Seven quantum particles joined as a network of 15 bonds: bounds from springs

Seven distinguishable particles of mass 1, except that numbers 1, 2, 6 and 7 have mass 4, move in the three-dimensional continuum at zero total momentum. They are bonded along 14, 15, 16, 17, 24, 25, 26, 27, 34, 35, 45, 46, 47, 56, 57, and H = Σpᵢ²/2mᵢ + Σ_bonds v(r), with ħ = 1. Bound the ground-state energy E for v = −1/√r and v = r⁶.

Bounds are rounded outwards (lower ones down, upper ones up), and the constants in their formulas in the safe direction. Percentages come from the printed numbers.

If the kinetic energy is at least Σap², with each p conjugate to its bond, then E is at least the sum of the lowest levels e(a) of ap² + v. The naive split divides each particle's 1/2m equally among its bonds. Any springs kr²/2 on the bonds give a split that wastes nothing: if their ground state has ⟨r²⟩ = (3/2)D on a bond, then a = kD²/2 and p = Σₗ⟨rₗ·r⟩pₗ/⟨r²⟩ (optimized Hall–Post). In the tables D, a and e are rounded down in turn, and sums count each bond of a row. For k = 1 the normal modes' z = ω² solve (z − 1)²(2z − 3)(z − 7)(2z² − 15z + 19) = 0, and are 1, 1, 1.50, 1.61, 5.89, 7, so Σω = ΣD ≈ 9.57.
bonds | naive a | D | a
14, 15, 24, 25, 46, 47, 56, 57 | 1/32 + 1/12 = 11/96 | 0.6214 | 0.1930
16, 17, 26, 27 | 1/32 + 1/32 = 1/16 | 0.4541 | 0.1031
34, 35 | 1/4 + 1/12 = 1/3 | 1.0116 | 0.5116
45 | 1/12 + 1/12 = 1/6 | 0.7559 | 0.2856

For v = −1/√r, scaling gives e(a) ≥ −0.438042/a^(1/3). The best springs obey k ∝ 1/D^(5/4), solved by iteration (0.06 s) and rounded.
bond | naive e | e at k = 1 | tuned k | D | a | e
14 (×8) | −0.902 | −0.7580 | 0.53 | 0.8465 | 0.1898 | −0.7623
16 (×4) | −1.104 | −0.9342 | 1 | 0.5081 | 0.1290 | −0.8670
34 (×2) | −0.632 | −0.5477 | 0.15 | 2.3452 | 0.4124 | −0.5885
45 | −0.796 | −0.6652 | 0.36 | 1.1566 | 0.2407 | −0.7042
Summing over bonds gives E ≥ −13.692 (naive), −11.5614 (k = 1) and −11.4476 (tuned k). Parabolas α + 0.386 kr²/2 that touch v lie above it, so envelope theory gives Σα + (3/2)Σω ≤ −15.703 + 10.113 × √0.386, and E ≤ −9.419. A Gaussian with variances sD has ⟨H⟩ ≤ 2.5282/s − 13.466/s^(1/4), so E ≤ −11.111 at s = 0.683. Write it as exp(−ρ²/4s). Any function of this hyperradius ρ sees at most −0.56183∇² − 27.245/√ρ in 18 dimensions, the operator that reproduces those terms, so E ≤ −11.171.
Thus −11.4476 ≤ E ≤ −11.171. Relative to the best upper bound, the three splits fall short by 23%, 3.5% and 2.5%, and the envelope misses by 16%. Tuning the springs closes 29% of the gap left at k = 1.

For v = r⁶, scaling gives e(a) ≥ 4.33859 a^(3/4). The best springs obey k ∝ D², solved by iteration (0.06 s) and rounded.
bond | naive e | e at k = 1 | tuned k | D | a | e
14 (×8) | 0.854 | 1.263 | 0.59 | 0.8114 | 0.1942 | 1.269
16 (×4) | 0.542 | 0.789 | 0.39 | 0.6592 | 0.0847 | 0.681
34 (×2) | 1.903 | 2.624 | 1 | 1.0598 | 0.5615 | 2.814
45 | 1.131 | 1.694 | 0.74 | 0.9090 | 0.3057 | 1.783
Summing over bonds gives E ≥ 13.937 (naive), 20.202 (k = 1) and 20.287 (tuned k). Parabolas α + 3.88 kr²/2 that touch v lie below it, so envelope theory gives Σα + (3/2)Σω ≥ −7.527 + 11.476 × √3.88, and E ≥ 15.078. A Gaussian with variances sD has ⟨H⟩ ≤ 2.8692/s + 898.08 s³, so E ≤ 21.178 at s = 0.181. Functions of its hyperradius see at most −0.63760∇² + 0.11340 ρ⁶ in 18 dimensions, so E ≤ 20.922.
Thus 20.287 ≤ E ≤ 20.922. Relative to the best upper bound, the three splits fall short by 33%, 3.4% and 3.0%, and the envelope misses by 28%. Tuning the springs closes 12% of the gap left at k = 1.